Two-dimensional H in an anisotropic trap, odd in x: a lower bound from the local energy, built term by term

An electron moves in the xz plane at distance r from a charge 1 fixed at the origin, and at distance ρ from the z axis. A harmonic trap centred on the origin has frequency 0.2 along z and 0.6 across. E is the lowest level that is odd in x. In atomic units
  H = −∇²/2 + V, with V = −1/r + 9ρ²/50 + z²/50.
A large variational calculation gives E ≈ 0.317495 (computed). The task is to prove a lower bound without a basis set.

The configurations are 0 ≤ ρ ≤ r, and V = −1/r + r²/50 + 4ρ²/25. The lowest state is unique and has no nodes beyond those that its symmetry forces, so it is χ times a function of r and ρ², where χ = x. As ∇²χ = 0, ∇²(χf) = χΔf, where Δf = ∇²f + 2∇χ·∇f/χ. Then, off the axis,
  |∇r|² = 1, |∇ρ|² = 1, ∇r·∇ρ = ρ/r, Δr = 3/r, Δρ = 2/ρ.

The local energy of φ = χ exp(−S) is
  W = Hφ/φ = V + ΔS/2 − |∇S|²/2.
For any state ψ of this form, integration by parts gives ⟨ψ|H − W|ψ⟩ = ∫|∇ψ − ψ∇φ/φ|²/2 ≥ 0, so E ≥ inf W (Barta's inequality). Here S must be finite inside the region. It may have cusps, but no kink across a line, which would add a delta function to W. W is concave in the coefficients of S, so optimizing them is a convex problem with one constraint for each configuration, and only a few constraints are active. Adding a multiple of f to S changes W at the rate Δf/2 − ∇S·∇f. It can raise the best bound by at most its coefficient times the sum of these rates, weighted by the active constraints' Lagrange multipliers. Limits are for ε → 0⁺. Where W diverges, the constraint is that its leading coefficient is not negative, and the rates are those of that coefficient. The rates use the printed coefficients. Multipliers and optimized values are only computed. The multipliers add up to 1, apart from those where W diverges, and negligible ones are left out. “Proved” means that W ≥ the bound, with its denominators cleared, was verified rigorously for all configurations by Bernstein subdivision. Proved bounds are rounded down, and the gaps and their percentages come from the bounds and E as printed.

Start with S = αr, for which
  W = (3α − 2)/(2r) − α²/2 + r²/50 + 4ρ²/25.
With α = 0.8, E ≥ −0.15 is proved, which leaves a gap of 0.47 to the computed E.
At the optimum, the active constraint is:
  (1) r = 1.8, ρ = 0 (along the axis): W = −α²/2 + 5α/6 − 5521/11250, multiplier 1
Constraint (1) lies on ρ = 0, where
  W = (3α − 2)/(2r) − α²/2 + r²/50.

Each new term comes from a scan of simple ones, with constants sized from the variational wave function. Every candidate in turn is added, with all the coefficients roughly optimized, and one is picked by how much of the gap it closes, with a penalty for a long Δf. The other candidates shown are sampled afterwards, favouring those that gain, but leaving out any that beat it or nearly tie. Pairs of the candidates shown are tried too, though some may be skipped. A pair is kept only if it looks clearly better than those tried that include the term picked and have no tiny coefficient. The search also tries dropping a term that it added earlier, or changing any constant in it. These tries are reported only when they are adopted.

Round 1. About 70 candidates are tried for a term βf, including these:
  f = r/(5 + ρ²), Δf = 3/(r(5 + ρ²)) − 6r/(5 + ρ²)² − 4ρ²/(r(5 + ρ²)²) + 8rρ²/(5 + ρ²)³.
  f = ρ⁴/r³, Δf = 20ρ²/r³ − 21ρ⁴/r⁵.
  f = r²/(5 + r), Δf = 8/(5 + r) − 7r/(5 + r)² + 2r²/(5 + r)³.
  f = r² − ρ², Δf = 2.
  f = (r² − ρ²)/(5 + r)², Δf = 2/(5 + r)² − 14r/(5 + r)³ + 14ρ²/(r(5 + r)³) + 6r²/(5 + r)⁴ − 6ρ²/(5 + r)⁴.
  f = r²ρ²/(1 + r²), Δf = 6r²/(1 + r²) + 16ρ²/(1 + r²) − 24r²ρ²/(1 + r²)² + 8r⁴ρ²/(1 + r²)³.
  f = (r² − ρ²)/(10 + r²), Δf = 2/(10 + r²) − 16r²/(10 + r²)² + 16ρ²/(10 + r²)² + 8r⁴/(10 + r²)³ − 8r²ρ²/(10 + r²)³.
With all the coefficients optimized again:
  f | rate at (1) | best β | bound
  r/(5 + ρ²) | −0.21 | −2.7 | 0.21
  ρ⁴/r³ | 0 | no gain (meaning under about 1% of what is left to gain)
  r²/(5 + r) | 0.095 | 0.38 | −0.12
  r² − ρ² | −1.9 | −0.10 | 0.06
  (r² − ρ²)/(5 + r)² | −0.060 | −4.2 | 0.09
  r²ρ²/(1 + r²) | 2.3 | 0.18 | 0.22
  (r² − ρ²)/(10 + r²) | −0.22 | −1.2 | 0.10
Keep r²ρ²/(1 + r²), so that S = αr + βr²ρ²/(1 + r²).
With β = 0.18 and α = 0.88, E ≥ 0.215 is proved, which leaves a gap of 0.10.
At the optimum, the active constraints are:
  (1) r = 1.08, ρ = 0 (along the axis): multiplier 0.61
  (2) r = 1.93, ρ = 1.93 (perpendicular to the axis): multiplier 0.39
Constraint (2) lies on r = ρ, where
  W = (3α − 2)/(2ρ) + 9ρ²/50 + 11βρ²/(1 + ρ²) − 12βρ⁴/(1 + ρ²)² + 4βρ⁶/(1 + ρ²)³ − (α + 4βρ³/(1 + ρ²) − 2βρ⁵/(1 + ρ²)²)²/2.

Round 2. About 70 candidates are tried for a term γf, including these:
  f = ln(5 + ρ²), Δf = 6/(5 + ρ²) − 4ρ²/(5 + ρ²)².
  f = ρ², Δf = 6.
  f = r², Δf = 8.
  f = ln(0.5 + ρ²), Δf = 6/(0.5 + ρ²) − 4ρ²/(0.5 + ρ²)².
With all the coefficients optimized again:
  f | rates at (1), (2) | weighted sum | best γ | bound
  ln(5 + ρ²) | 0.6, −0.44 | 0.19 | 0.23 | 0.245
  ρ² | 3, −3.0 | 0.66 | 0.076 | 0.250
  r² | 2.1, −2.0 | 0.50 | 0.058 | 0.246
  ln(0.5 + ρ²) | 6, −1.1 | 3.2 | 0.038 | 0.263
Keep ln(0.5 + ρ²), so that S = αr + βr²ρ²/(1 + r²) + γ ln(0.5 + ρ²).
With γ = 0.04, β = 0.18 and α = 0.74, E ≥ 0.26 is proved, which leaves a gap of 0.057.
At the optimum, the active constraints are:
  (1) r = 1.65, ρ = 1.65 (perpendicular to the axis): multiplier 0.61
  (2) r = 1.14, ρ = 0.76 (at 42° to the axis): multiplier 0.28
  (3) r = 0.69, ρ = 0.37 (at 32° to the axis): multiplier 0.11

Round 3. About 60 candidates are tried for a term δf, including these:
  f = r² − ρ².
  f = (r² − ρ²)²/(2 + r)³, Δf = 3(16r − 6r² + 22ρ² − 3r³ + 7rρ²)(r² − ρ²)/(r(2 + r)⁵).
  f = ln(1 + r²), Δf = 8/(1 + r²) − 4r²/(1 + r²)².
  f = ρ⁶/r⁵, Δf = 42ρ⁴/r⁵ − 45ρ⁶/r⁷.
  f = ln(5 + ρ²).
  f = r².
With all the coefficients optimized again:
  f | rates at (1), (2), (3) | weighted sum | best δ | bound
  r² − ρ² | 1, 0.0059, 0.26 | 0.64 | 0.040 | 0.278
  (r² − ρ²)²/(2 + r)³ | 0, 0.041, 0.036 | 0.015 | 0.46 | 0.267
  ln(1 + r²) | −0.50, 0.33, 1.5 | −0.048 | −0.41 | 0.274
  ρ⁶/r⁵ | −2.2, 1.7, 1.7 | −0.68 | −0.0049 | 0.265
  ln(5 + ρ²) | −0.27, 0.30, 0.50 | −0.026 | −0.16 | 0.265
  r² | −0.40, 1.9, 2.9 | 0.61 | 0.057 | 0.287
Keep r², so that S = αr + βr²ρ²/(1 + r²) + γ ln(0.5 + ρ²) + δr².
With δ = 0.06, γ = 0.03, β = 0.15 and α = 0.685, E ≥ 0.285 is proved, which leaves a gap of 0.032.
At the optimum, the active constraints are:
  (1) r = 1.77, ρ = 1.32 (at 48° to the axis): multiplier 0.78
  (2) r = 1.87, ρ = 1.87 (perpendicular to the axis): multiplier 0.12
  (3) r = 0.35, ρ = 0.05 (at 8° to the axis): multiplier 0.1

Round 4. About 60 candidates are tried for a term ηf, including these:
  f = ρ²/(3 + r²), Δf = 6/(3 + r²) − 16ρ²/(3 + r²)² + 8r²ρ²/(3 + r²)³.
  f = ln(3 + r²), Δf = 8/(3 + r²) − 4r²/(3 + r²)².
  f = ρ²/(1 + r²), Δf = 6/(1 + r²) − 16ρ²/(1 + r²)² + 8r²ρ²/(1 + r²)³.
  f = r/(2 + ρ²), Δf = 3/(r(2 + ρ²)) − 6r/(2 + ρ²)² − 4ρ²/(r(2 + ρ²)²) + 8rρ²/(2 + ρ²)³.
  f = ln(2 + ρ²), Δf = 6/(2 + ρ²) − 4ρ²/(2 + ρ²)².
  f = ρ².
With all the coefficients optimized again:
  f | rates at (1), (2), (3) | weighted sum | best η | bound
  ρ²/(3 + r²) | −0.040, −0.41, 0.96 | 0.016 | 0.082 | 0.287
  ln(3 + r²) | −0.21, −0.40, 1.1 | −0.10 | −0.19 | 0.300
  ρ²/(1 + r²) | −0.015, −0.45, 2.6 | 0.19 | 0.061 | 0.297
  r/(2 + ρ²) | −0.030, 0.067, 1.5 | 0.13 | 0.071 | 0.293
  ln(2 + ρ²) | −0.18, −0.69, 1.5 | −0.073 | −0.051 | 0.289
  ρ² | 0.24, −2.5, 3.0 | 0.19 | 0.061 | 0.297
Some of their pairs, including the one that looked best, as ηf + ζg:
  f | g | best η, ζ | bound
  ρ²/(1 + r²) | ln(2 + ρ²) | 0.095, −0.10 | 0.301
  ln(3 + r²) | ρ² | −0.13, 0.036 | 0.302
  ρ²/(3 + r²) | ρ²/(1 + r²) | −0.20, 0.16 | 0.309
  ln(3 + r²) | r/(2 + ρ²) | −0.16, 0.023 | 0.300
Keep ρ²/(3 + r²) and ρ²/(1 + r²), so that S = αr + βr²ρ²/(1 + r²) + γ ln(0.5 + ρ²) + δr² + ηρ²/(3 + r²) + ζρ²/(1 + r²).
With ζ = 0.16, η = −0.2, δ = 0.067, γ = 0.005, β = 0.1573 and α = 0.672, E ≥ 0.3091 is proved, which leaves a gap of 0.0084.

In all, S = 0.672r + 0.1573r²ρ²/(1 + r²) + 0.005 ln(0.5 + ρ²) + 0.067r² − 0.2ρ²/(3 + r²) + 0.16ρ²/(1 + r²)
gives E ≥ 0.3091. The gap is 1.8% of the first one. Optimized, all the terms give 0.3094, and leaving out one that was added earlier would give:
  without r²ρ²/(1 + r²): 0.166
  without ln(0.5 + ρ²): 0.3075
  without r²: 0.280
  without ρ²/(3 + r²): 0.297